A bound from hypervirial identities for a quartic potential on the line

A particle on the line has H = −d²/dx² + V with V = x⁴/2 (ħ²/2m = 1). E₀ is its lowest energy. Bound E₀ from below using only the relations between the moments of an eigenstate.

Bounds are rounded outwards (lower ones down, upper ones up). Gaps and percentages come from the rounded numbers as printed.

The ground state has no node, so work among even states. By symmetry all formulas are written for x > 0.

In an eigenstate the commutator of H with xⁿ⁺¹ d/dx averages to zero. Eliminating ψ′² by the equation of motion leaves E⟨xⁿ⟩ = ⟨xⁿV + xⁿ⁺¹V′/(2n + 2)⟩ − (n(n − 1)/4)⟨xⁿ⁻²⟩. A combination of these reads E⟨w⟩ = ⟨wU⟩, and if its weight w(x) is positive then E ≥ inf U.

Here
  n = 0: E = ⟨3x⁴/2⟩
  n = 2: E⟨x²⟩ = ⟨5x⁶/6 − 1/2⟩
  n = 4: E⟨x⁴⟩ = ⟨7x⁸/10 − 3x²⟩
The weight w = x⁴ − 13x²/4 + 11/4 = (x² − 13/8)² + 7/64 gives wU = 7x⁸/10 − 65x⁶/24 + 33x⁴/8 − 3x² + 13/8, and
  (4x⁴ − 13x² + 11)(U − 8/15) = 14x⁸/5 − 65x⁶/6 + 431x⁴/30 − 76x²/15 + 19/30 = (x² − 1/4)²[(14/5)(x² − 7/4)² + 11x²/30 + 9/10] + 25x²/96 + 79/1920 ≥ 0
so E₀ ≥ 8/15 > 0.5333.

Upper bound. The mean energy of any trial state is at least E₀. The state ψ = e^(−ax²/2) has ⟨xⁿ⁺²⟩/⟨xⁿ⟩ = (n + 1)/(2a), and kinetic energy a/2. So ⟨H⟩ = a/2 + 3/(8a²), which has a minimum near a = 1.14, and a = 5/4 gives E₀ ≤ 5/8 + 6/25 = 173/200 = 0.865.

A more flexible state does better. Take ψ = (1 + x²/2)φ with φ = e^(−7x²/8), so that ψ′/φ = −7x³/8 − 3x/4. Averaging over the normalized φ², ⟨xⁿ⁺²⟩/⟨xⁿ⟩ = 2(n + 1)/7, so ⟨x²⟩ = 2/7, ⟨x⁴⟩ = 12/49, ⟨x⁶⟩ = 120/343 and ⟨x⁸⟩ = 240/343. Then
  norm = ⟨x⁴/4 + x² + 1⟩ = 3/49 + 2/7 + 1 = 66/49
  kinetic = ⟨49x⁶/64 + 21x⁴/16 + 9x²/16⟩ = 15/56 + 9/28 + 9/56 = 3/4
  potential = ⟨x⁸/8 + x⁶/2 + x⁴/2⟩ = 30/343 + 60/343 + 6/49 = 132/343
and E₀ ≤ (3/4 + 132/343)/(66/49) = 519/616 < 0.8426.

So 0.5333 ≤ E₀ ≤ 0.8426, a gap of 37% of the zero-point energy. Numerically (uncertified) E₀ ≈ 0.84161. On the same scale the lower bound misses it by 37%, and the upper bounds 0.8650 and 0.8426 by 2.8% and 0.12%.